A decomino in the magnetic field B = 2

· · ■ · ·
· · ■ ■ ·
■ ■ ■ ■ ■
· ■ ■ · ·

These unit squares have the origin at the picture's lower left corner. Bound the lowest eigenvalue λ₁ of the continuum (−i∇ − A)², with curl A = B and hard walls.

Bounds, including that on |A|, are rounded outwards (lower ones down, upper ones up). Percentages come from the printed bounds.

The flux is 2×10/2π = 3.18 quanta. Take A = B(−0.6y + 1.2, 0.4x − 0.9).

hull corner | A/B | squared
(0, 1) | (0.6, −0.9) | 1.17
(1, 0) | (1.2, −0.5) | 1.69
(3, 0) | (1.2, 0.3) | 1.53
(5, 1) | (0.6, 1.1) | 1.57
(5, 2) | (0, 1.1) | 1.21
(3, 4) | (−1.2, 0.3) | 1.53
(2, 4) | (−1.2, −0.1) | 1.45
(0, 2) | (0, −0.9) | 0.81

So |A| ≤ 1.3B, and by the triangle inequality no √λₙ moves faster than 1.3 per unit of B. If the bound so carried for level n exceeds Ritz value n − 1, Lehmann–Goerisch restores tight lower bounds below n. Each step thus spends at least one level. At B = 0, where Lehmann–Goerisch starts the chain from Liu's bound on a higher level, 3.5041 ≤ λ₁ ≤ 3.5048. Each row carries one bound to the next field, checks it against the Ritz value below it, and encloses λ₁ there.

at the old B | new B | carried bound | Ritz | λ₁
λ₃₁ ≥ 49.09 | 0.02 | (√49.09 − 0.026)² ≥ 48.72 | λ₃₀ ≤ 47.80 | 3.504 to 3.505
λ₂₇ ≥ 45.03 | 0.04 | (√45.03 − 0.026)² ≥ 44.68 | λ₂₆ ≤ 43.36 | 3.504 to 3.505
λ₂₄ ≥ 41.70 | 0.06 | (√41.70 − 0.026)² ≥ 41.36 | λ₂₃ ≤ 40.80 | 3.504 to 3.506
λ₂₃ ≥ 40.17 | 0.08 | (√40.17 − 0.026)² ≥ 39.84 | λ₂₂ ≤ 39.04 | 3.504 to 3.506
λ₂₂ ≥ 38.73 | 0.1 | (√38.73 − 0.026)² ≥ 38.40 | λ₂₁ ≤ 37.94 | 3.504 to 3.506
λ₂₁ ≥ 37.39 | 0.18 | (√37.39 − 0.104)² ≥ 36.12 | λ₂₀ ≤ 35.61 | 3.506 to 3.508
λ₂₀ ≥ 35.33 | 0.26 | (√35.33 − 0.104)² ≥ 34.10 | λ₁₉ ≤ 33.40 | 3.510 to 3.511
λ₁₉ ≥ 33.18 | 0.36 | (√33.18 − 0.13)² ≥ 31.69 | λ₁₈ ≤ 31.24 | 3.515 to 3.517
λ₁₈ ≥ 31.02 | 0.46 | (√31.02 − 0.13)² ≥ 29.58 | λ₁₇ ≤ 29.33 | 3.523 to 3.524
λ₁₆ ≥ 28.59 | 0.54 | (√28.59 − 0.104)² ≥ 27.48 | λ₁₅ ≤ 27.24 | 3.530 to 3.532
λ₁₅ ≥ 27.15 | 0.6 | (√27.15 − 0.078)² ≥ 26.34 | λ₁₄ ≤ 26.02 | 3.536 to 3.538
λ₁₄ ≥ 25.82 | 0.72 | (√25.82 − 0.156)² ≥ 24.25 | λ₁₃ ≤ 23.87 | 3.550 to 3.552
λ₁₃ ≥ 23.76 | 0.84 | (√23.76 − 0.156)² ≥ 22.26 | λ₁₂ ≤ 21.83 | 3.567 to 3.569
λ₁₂ ≥ 21.73 | 0.9 | (√21.73 − 0.078)² ≥ 21.00 | λ₁₁ ≤ 20.79 | 3.576 to 3.578
λ₁₁ ≥ 20.60 | 0.98 | (√20.60 − 0.104)² ≥ 19.66 | λ₁₀ ≤ 19.42 | 3.590 to 3.592
λ₁₀ ≥ 19.40 | 1.26 | (√19.40 − 0.364)² ≥ 16.32 | λ₉ ≤ 16.15 | 3.646 to 3.647
λ₉ ≥ 16.11 | 1.34 | (√16.11 − 0.104)² ≥ 15.28 | λ₈ ≤ 15.20 | 3.664 to 3.666
λ₇ ≥ 14.64 | 1.46 | (√14.64 − 0.156)² ≥ 13.47 | λ₆ ≤ 13.28 | 3.694 to 3.696
λ₆ ≥ 13.23 | 1.62 | (√13.23 − 0.208)² ≥ 11.76 | λ₅ ≤ 11.58 | 3.737 to 3.739
λ₅ ≥ 11.50 | 1.8 | (√11.50 − 0.234)² ≥ 9.967 | λ₄ ≤ 9.835 | 3.792 to 3.794
λ₄ ≥ 9.745 | 1.92 | (√9.745 − 0.156)² ≥ 8.795 | λ₃ ≤ 8.625 | 3.831 to 3.833
λ₃ ≥ 8.555 | 2 | (√8.555 − 0.104)² ≥ 7.957 | λ₂ ≤ 5.411 | 3.8584 to 3.8598

After 22 steps with 1906 quintic functions (14 s), 3.8584 ≤ λ₁ ≤ 3.8598, a width of 0.39% of the magnetic shift, which is about 3.8598 − 3.5041 = 0.3557. Also 5.408 ≤ λ₂ ≤ 5.411. The Landau bound λ₁ ≥ B reaches 52% of λ₁, and the diamagnetic bound, which is the field-free 3.5041, reaches 91%. Uncertified, the field-free state has the position covariance C ≈ [0.330, 0.162; 0.162, 0.299], so its shift B² det C/tr C ≈ 0.461 in the best linear gauge is 1.30 times the true one.